Three proposed lower bounds for three attracting masses, 5, 7 and 9

In the 3D continuum (ħ = 1), three particles with masses 5, 7 and 9 have
H = p₁²/10 + p₂²/14 + p₃²/18 − 3/r₁₂ − 5/r₁₃ − 2/r₂₃.
E is the bottom of the spectrum at zero total momentum.
Test these claims.
(a) Give the pairs 4/7, 2/3 and 16/21 of their own relative kinetic energy, which divides their ground states by those numbers: E ≥ −(105/8)/(4/7) − (1125/28)/(2/3) − (63/8)/(16/21).
(b) The local energy of exp(−35r₁₂/8 − 225r₁₃/28 − 63r₂₃/16) is at least its value for a large triangle, where the 1/r terms vanish and no cosine exceeds 1: E ≥ (−105/8 − 1125/28 − 63/8 − 225/8 − 315/32 − 225/16)/4.
(c) Pair 13 has at least −1125/28, and particle 2, with reduced mass 14/3, is bound best when the pair is one point, so E ≥ −1125/28 − (14/3)·5²/2.

Final and intermediate bounds are rounded outwards (lower ones down, upper ones up), with their coefficients rounded in the safe direction. Gaps come from the printed bounds.

1. A trial state. Any state's mean energy bounds E from above. Put r₁₂ = x + y, r₁₃ = x + z, r₂₃ = y + z, with volume r₁₂r₁₃r₂₃ dx dy dz. For the weight exp(−αx − βy − γz), let Π = αβγ. In units of 1/Π³, the overlap (the integral of 1) is 2(α + β + γ)(αβ + αγ + βγ) − 4Π, and the integral of 1/r₁₂ is 2α²β² + (α + β + γ)Π. By parts, ψ = e^(−F) has ⟨p²⟩ = ⟨∇²F⟩/2. Take ψ = exp(−3r₁₂/2 − 3r₁₃ − 2r₂₃).
ψ² has (α, β, γ) = (9, 7, 10), Π = 630 and overlap 2·26·223 − 4·630 = 9076. 1/r₁₂ gives 2·63² + 16380 = 24318, 1/r₁₃ gives 2·90² + 16380 = 32580 and 1/r₂₃ gives 2·70² + 16380 = 26180.
Then p₁² gives (3/2)·24318 + 3·32580 = 134217, p₂² gives (3/2)·24318 + 2·26180 = 88837 and p₃² gives 3·32580 + 2·26180 = 150100. The kinetic energy is 0.1·134217 + (1/14)·88837 + (1/18)·150100 = 1264774/45 and the net attraction is 3·24318 + 5·32580 + 2·26180 = 288214.
Multiplying the exponents by λ gives ⟨H⟩ ≤ 3.097λ² − 31.75λ. At λ ≈ 5.126, E ≤ −31.75²/(4·3.097) ≤ −81.3.

2. A bound that holds. Each of these momenta is conjugate to its pair's separation, and is squared using p₁ + p₂ + p₃ = 0:
k₁₂ = 0.4p₁ − 0.6p₂, k₁₂² = 0.4p₁² + 0.6p₂² − 0.24p₃²
k₁₃ = 0.55p₁ − 0.45p₃, k₁₃² = 0.55p₁² − 0.2475p₂² + 0.45p₃²
k₂₃ = 2p₂/3 − p₃/3, k₂₃² = −2p₁²/9 + 2p₂²/3 + p₃²/3
The kinetic energy is at least 0.103k₁₂² + 0.132k₁₃² + 0.0626k₂₃², term by term:
p₁²: 0.4·0.103 + 0.55·0.132 − (2/9)·0.0626 ≤ 0.1
p₂²: 0.6·0.103 − 0.2475·0.132 + (2/3)·0.0626 ≤ 1/14
p₃²: −0.24·0.103 + 0.45·0.132 + (1/3)·0.0626 ≤ 1/18
As ak² − g/r ≥ −g²/(4a), E ≥ −(9/0.103 + 25/0.132 + 4/0.0626)/4 ≥ −85.2.

3. The claims.
(a) comes to −93.6 (rounded down), and is sound. At zero total momentum the pairs' kinetic energies add up to the total with the weights (mᵢ + mⱼ)/21, which are 4/7, 2/3 and 16/21.
(b) comes to −28.4 (rounded down), and is false: the trial state lies at least 52.9 below it. Those exponents are half the cusp values, so −3/(2r₁₂) − 5/(2r₁₃) − 1/r₂₃ is left over and the local energy has no lower bound.
(c) comes to −98.6 (rounded down), and is sound. In Jacobi coordinates the kinetic energy has no cross term, and at fixed r₁₃ the outer part can be shared as 3 : 2 between two atoms.

Result: −85.2 ≤ E ≤ −81.3. Relative to the trial state's total binding, 81.3, the gaps are 4.8% (shared kinetic energy), 15.1% (claim (a)) and 21.3% (claim (c)).